A ladder of bounds on the lowest ¹Σg⁺, ³Σu⁺, ¹Σu⁺ and ³Πu levels of Li₂⁴⁺ at R = 0.3 bohr

Two electrons move in the continuum around fixed nuclei: Li(1) and Li(2) are a distance R apart, where R = 0.3. In atomic units Ĥ = h₁ + h₂ + 1/r₁₂, with h = −∇²/2 − 3/r_Li(1) − 3/r_Li(2). Energies omit the nuclear repulsion, 9/0.3 = 30. The point group is D∞h, of whose rotations about the z axis only multiples of 45° are used to sort the states. In each of the sectors ¹Σg⁺ (totally symmetric), ³Σu⁺ (transforming like z), ¹Σu⁺ and ³Πu (transforming like x), the levels are E₀ ≤ E₁ ≤ …, with each multiplet counted once. Enclose E₀.

Bounds are rounded outwards (lower ones and ρ down, upper ones up). Percentage gaps come from the printed numbers.

The simplest bound unites the centres. With the hydrogen-like g_A = −∇²/2 − 6/r_A, h = (1/2)g_Li(1) + (1/2)g_Li(2), so dropping the repulsion and filling each g's shells gives at least −36 for singlets (1s²) and −22.5 for triplets (1s 2s). The states of h below −0.94 are counted by the eigenvalues above 1 of its Birman–Schwinger kernel. Expanding that in 1300 Sturmians, with a bound on the rest, shows that eigenvalue number 31 is at most 0.896, so there are only 30: 6×σg + 4×σu + 4×πu + 2×πg + 2×δg + δu + φu. Gaussian orbitals |i⟩ approximate those, and 2×σu + 2×πu + 3×σg + δg + πg more allow for correlation. Bounds on their residuals prove h ≥ Σ eᵢ|i⟩⟨i| − 0.94(1 − P), where P projects on all 43. These are the main ones used below, with their radius about the centre of charge and their e:

orbital | √⟨r²⟩ | e
1σg | 0.377 | −13.513
1σu | 0.820 | −4.981
1πu | 0.958 | −4.305
2σg | 1.25 | −3.877
2σu | 2.1 | −2.130
3σg | 1.8 | −2.022
2πu | 2.3 | −1.943
4σg | 2.6 | −1.809
3σu | 3.9 | −1.178
3πu | 3.2 | −1.128
4σu | 3.2 | −1.128
4πu | 4.2 | −1.101

¹Σg⁺ has 9·10/2 (σg⊗σg) + 6·7/2 (σu⊗σu) + 6·7/2 (πu⊗πu) + 3·4/2 (πg⊗πg) + 3·4/2 (δg⊗δg) + 1·2/2 (δu⊗δu) + 1·2/2 (φu⊗φu) = 101 configurations. ³Σu⁺ has 9·6 (σg⊗σu) + 6·3 (πu⊗πg) + 3·1 (δg⊗δu) = 75 configurations. ¹Σu⁺ has 9·6 (σg⊗σu) + 6·3 (πu⊗πg) + 3·1 (δg⊗δu) = 75 configurations. ³Πu has 9·6 (σg⊗πu) + 6·3 (σu⊗πg) + 6·3 (πu⊗δg) + 3·1 (πg⊗δu) + 3·1 (δg⊗φu) = 96 configurations. Without repulsion a configuration has its bare energy, the sum of its e. A state with an electron outside P is only known to lie above −13.513 − 0.94 = −14.453, a ceiling on every bound from these orbitals. Bazley's projection restores part of the repulsion: by Cauchy–Schwarz, 1/r₁₂ is at least the operator that is (Q r₁₂ Q)⁻¹ on a set Q of configurations and 0 elsewhere, so that replacement lowers every level.

Alone in Q, a configuration is lifted by 1/⟨r₁₂⟩, which is less than its true ⟨1/r₁₂⟩, while the others stay at their bare energies. The lowest few are:

sector | configuration | bare | ⟨r₁₂⟩ | bare + 1/⟨r₁₂⟩ | ⟨1/r₁₂⟩
¹Σg⁺ | (1σg)² | −13.513 − 13.513 = −27.026 | 0.4814 | −24.95 | 2.77
¹Σg⁺ | 1σg 2σg | −13.513 − 3.877 = −17.390 | 1.203 | −16.56 | 1.16
¹Σg⁺ | 1σg 3σg | −13.513 − 2.022 = −15.535 | 1.757 | −14.97 | 0.681
¹Σg⁺ | 1σg 4σg | −13.513 − 1.809 = −15.322 | 2.512 | −14.92 | 0.559
³Σu⁺ | 1σg 1σu | −13.513 − 4.981 = −18.494 | 0.8812 | −17.36 | 1.36
³Σu⁺ | 1σg 2σu | −13.513 − 2.130 = −15.643 | 1.991 | −15.14 | 0.640
³Σu⁺ | 1σg 3σu | −13.513 − 1.178 = −14.691 | 3.678 | −14.42 | 0.365
³Σu⁺ | 1σg 4σu | −13.513 − 1.128 = −14.641 | 3.007 | −14.31 | 0.377
¹Σu⁺ | 1σg 1σu | −13.513 − 4.981 = −18.494 | 0.7588 | −17.18 | 1.83
¹Σu⁺ | 1σg 2σu | −13.513 − 2.130 = −15.643 | 1.977 | −15.14 | 0.735
¹Σu⁺ | 1σg 3σu | −13.513 − 1.178 = −14.691 | 3.673 | −14.42 | 0.401
¹Σu⁺ | 1σg 4σu | −13.513 − 1.128 = −14.641 | 3.007 | −14.31 | 0.377
³Πu | 1σg 1πu | −13.513 − 4.305 = −17.818 | 0.9826 | −16.80 | 1.22
³Πu | 1σg 2πu | −13.513 − 1.943 = −15.456 | 2.186 | −15.00 | 0.588
³Πu | 1σg 3πu | −13.513 − 1.128 = −14.641 | 3.009 | −14.31 | 0.376
³Πu | 1σg 4πu | −13.513 − 1.101 = −14.614 | 3.941 | −14.36 | 0.342

With Q made of all configurations of the lowest orbitals (38 s in all), each sector's first two levels are bounded as follows:

orbitals | size of Q in ¹Σg⁺ | E₀ ≥ | E₁ ≥ | size of Q in ³Σu⁺ | E₀ ≥ | E₁ ≥ | size of Q in ¹Σu⁺ | E₀ ≥ | E₁ ≥ | size of Q in ³Πu | E₀ ≥ | E₁ ≥
1 | 1 | −24.949 | −17.390 | 0 | −18.494 | −15.643 | 0 | −18.494 | −15.643 | 0 | −17.818 | −15.456
2 | 2 | −24.935 | −17.390 | 1 | −17.360 | −15.643 | 1 | −17.177 | −15.643 | 0 | −17.818 | −15.456
4 | 3 | −24.924 | −17.390 | 1 | −17.360 | −15.643 | 1 | −17.177 | −15.643 | 1 | −16.801 | −15.456
5 | 5 | −24.870 | −16.511 | 2 | −17.344 | −15.643 | 2 | −17.176 | −15.643 | 2 | −16.791 | −15.456
7 | 10 | −24.865 | −16.511 | 6 | −17.314 | −15.117 | 6 | −17.123 | −15.092 | 3 | −16.791 | −15.456
13 | 14 | −24.861 | −16.510 | 8 | −17.312 | −15.116 | 8 | −17.120 | −15.091 | 10 | −16.758 | −14.972
18 | 28 | −24.845 | −16.478 | 19 | −17.300 | −15.097 | 19 | −17.104 | −15.069 | 18 | −16.756 | −14.970
30 | 49 | −24.838 | −16.468 | 34 | −17.299 | −15.096 | 34 | −17.103 | −15.069 | 44 | −16.747 | −14.954
36 | 69 | −24.769 | −16.420 | 48 | −17.260 | −15.065 | 48 | −17.039 | −15.026 | 65 | −16.708 | −14.924
43 | 101 | −24.518 | −16.345 | 75 | −17.204 | −15.049 | 75 | −16.921 | −14.991 | 96 | −16.668 | −14.910

For a normalized ψ of K symmetrized correlated Gaussians, λ = ⟨Ĥ⟩ is an upper bound and r = (Ĥ − λ)ψ is the residual. If λ < ρ ≤ E₁, then (Ĥ − E₀)(Ĥ − ρ) ≥ 0, which gives Temple's E₀ ≥ λ − ‖r‖²/(ρ − λ). Even with half its kinetic energy, h is certified to stay above −22. So with T the electrons' kinetic energy and any s > 0, Ĥ + c ≥ (T + s)/2 for c = 44 + s/2. Dividing the product by Ĥ + c discounts the residual's short wavelengths, and gives the weighted bound E₀ ≥ λ − μ(ρ + c)/(ρ − λ) for a certified μ ≥ 2⟨r|(T + s)⁻¹|r⟩. Both norms are rounded up far enough to cover the rounding of λ.

¹Σg⁺ has ρ = −16.345, s = 10 and c = 49:

K | λ | ‖r‖² | μ | Temple's bound | weighted bound | seconds
2 | −24.151 | 104 | 0.543 | −37.5 | −26.423 | 0.2
4 | −24.322 | 57.2 | 0.129 | −31.50 | −24.851 | 0.4
8 | −24.365 | 28.4 | 0.0275 | −27.91 | −24.477 | 0.7
16 | −24.3752 | 14.2 | 0.00329 | −26.15 | −24.3886 | 1.8
32 | −24.376355 | 4.35 | 0.000244 | −24.918 | −24.377348 | 3.5
64 | −24.3764379 | 1.47 | 1.27×10⁻⁵ | −24.560 | −24.3764896 | 9.0
128 | −24.37644174 | 0.873 | 1.03×10⁻⁶ | −24.486 | −24.37644593 | 21

In the last row ρ − λ = 8.03144174, so the weighted bound subtracts 1.03×10⁻⁶·32.655/8.03144174 ≤ 0.00000419.

³Σu⁺ has ρ = −15.049, s = 10 and c = 49:

K | λ | ‖r‖² | μ | Temple's bound | weighted bound | seconds
4 | −16.998 | 62.9 | 0.387 | −49.3 | −23.740 | 0.3
8 | −17.146 | 34.6 | 0.0897 | −33.7 | −18.599 | 0.7
16 | −17.183 | 20.1 | 0.0149 | −26.61 | −17.421 | 1.6
32 | −17.1891 | 7.49 | 0.00116 | −20.69 | −17.2076 | 3.3
64 | −17.18955 | 2.57 | 9.93×10⁻⁵ | −18.40 | −17.19113 | 7.9
128 | −17.189589 | 0.899 | 1.28×10⁻⁵ | −17.610 | −17.189793 | 21
256 | −17.1895928 | 0.594 | 2.03×10⁻⁶ | −17.468 | −17.1896250 | 69

In the last row ρ − λ = 2.1405928, so the weighted bound subtracts 2.03×10⁻⁶·33.951/2.1405928 ≤ 0.0000322.

¹Σu⁺ has ρ = −14.991, s = 10 and c = 49:

K | λ | ‖r‖² | μ | Temple's bound | weighted bound | seconds
4 | −16.669 | 62.7 | 0.390 | −54.1 | −24.574 | 0.3
8 | −16.815 | 36.0 | 0.0936 | −36.6 | −18.561 | 0.7
16 | −16.849 | 23.6 | 0.0223 | −29.6 | −17.258 | 1.5
32 | −16.8579 | 7.80 | 0.00138 | −21.04 | −16.8831 | 3.2
64 | −16.85839 | 2.86 | 0.000106 | −18.39 | −16.86033 | 7.3
128 | −16.858425 | 0.855 | 1.38×10⁻⁵ | −17.317 | −16.858677 | 21
256 | −16.8584296 | 0.724 | 2.71×10⁻⁶ | −17.247 | −16.8584790 | 70

In the last row ρ − λ = 1.8674296, so the weighted bound subtracts 2.71×10⁻⁶·34.009/1.8674296 ≤ 0.0000494.

³Πu has ρ = −14.91, s = 10 and c = 49 (its Gaussians also reach ³Φu, which Bazley's bound puts above −14.453):

K | λ | ‖r‖² | μ | Temple's bound | weighted bound | seconds
2 | −16.317 | 60.0 | 0.477 | −59.0 | −27.875 | 0.2
4 | −16.590 | 42.0 | 0.133 | −41.6 | −19.289 | 0.3
8 | −16.648 | 20.2 | 0.0179 | −28.3 | −17.000 | 0.7
16 | −16.6556 | 7.51 | 0.00199 | −20.96 | −16.6945 | 1.9
32 | −16.65642 | 2.14 | 0.000193 | −17.89 | −16.66019 | 4.4
64 | −16.656488 | 1.02 | 3.71×10⁻⁵ | −17.241 | −16.657213 | 10
128 | −16.656498 | 0.848 | 1.12×10⁻⁵ | −17.143 | −16.656717 | 26

In the last row ρ − λ = 1.746498, so the weighted bound subtracts 1.12×10⁻⁵·34.09/1.746498 ≤ 0.000219.

Here are the lower bounds together. In brackets is each one's gap to the best upper bound, relative to the ionization energy (the ion's ground energy, from a separate trial function, less this level's upper bound: −13.512 + 24.376 = 10.864 for ¹Σg⁺, −13.512 + 17.189 = 3.677 for ³Σu⁺, −13.512 + 16.858 = 3.346 for ¹Σu⁺, −13.512 + 16.656 = 3.144 for ³Πu).

method | ¹Σg⁺ | ³Σu⁺ | ¹Σu⁺ | ³Πu
united centres | −36 (107%) | −22.5 (144%) | −36 (572%) | −22.5 (186%)
bare | −27.026 (24%) | −18.494 (35%) | −18.494 (49%) | −17.818 (37%)
Bazley, one configuration | −24.949 (5.3%) | −17.360 (4.6%) | −17.177 (9.5%) | −16.801 (4.6%)
Bazley, 43 orbitals | −24.518 (1.3%) | −17.204 (0.39%) | −16.921 (1.9%) | −16.668 (0.37%)
Temple | −24.486 (1.0%) | −17.468 (7.6%) | −17.247 (12%) | −17.143 (15%)
weighted | −24.37644593 (0.000039%) | −17.1896250 (0.00088%) | −16.8584790 (0.0015%) | −16.656717 (0.0070%)
E₀ ∈ | [−24.37644593, −24.37644174] | [−17.1896250, −17.1895928] | [−16.8584790, −16.8584296] | [−16.656717, −16.656498]

³Σu⁺ − ¹Σg⁺ is in [7.18681674, 7.18685313], and the first row whose bound on ³Σu⁺ proves that order is "united centres". ¹Σu⁺ − ¹Σg⁺ is in [7.51796274, 7.51801633], and the first row whose bound on ¹Σu⁺ proves that order is "bare". ³Πu − ¹Σg⁺ is in [7.71972474, 7.71994793], and the first row whose bound on ³Πu proves that order is "united centres". Adding 30 for the centres puts ¹Σg⁺ above 5.623, at least 14.623 above separated ground-state Li²⁺ + Li²⁺ (−9/2 − 9/2 = −9). Adding 30 for the centres puts ³Σu⁺ above 12.810, at least 21.810 above separated ground-state Li²⁺ + Li²⁺. The lowest triplet is ³Σu⁺, as the same methods give ³Πu ≥ −16.656717, ³Σg⁺ ≥ −16.481, ³Πg ≥ −14.921 and at least −14.904 in every other sector. The last trial functions have these means, which are not bounds (Σ runs over the electrons, and equivalent centres are averaged):

state | kinetic energy | r₁₂ | 1/r₁₂ | Σ1/r_Li(1)
¹Σg⁺ | 16.936 | 0.521 | 2.532 | 7.308
³Σu⁺ | 13.911 | 0.966 | 1.246 | 5.391
¹Σu⁺ | 13.220 | 0.945 | 1.444 | 5.254
³Πu | 12.332 | 1.09 | 1.100 | 5.015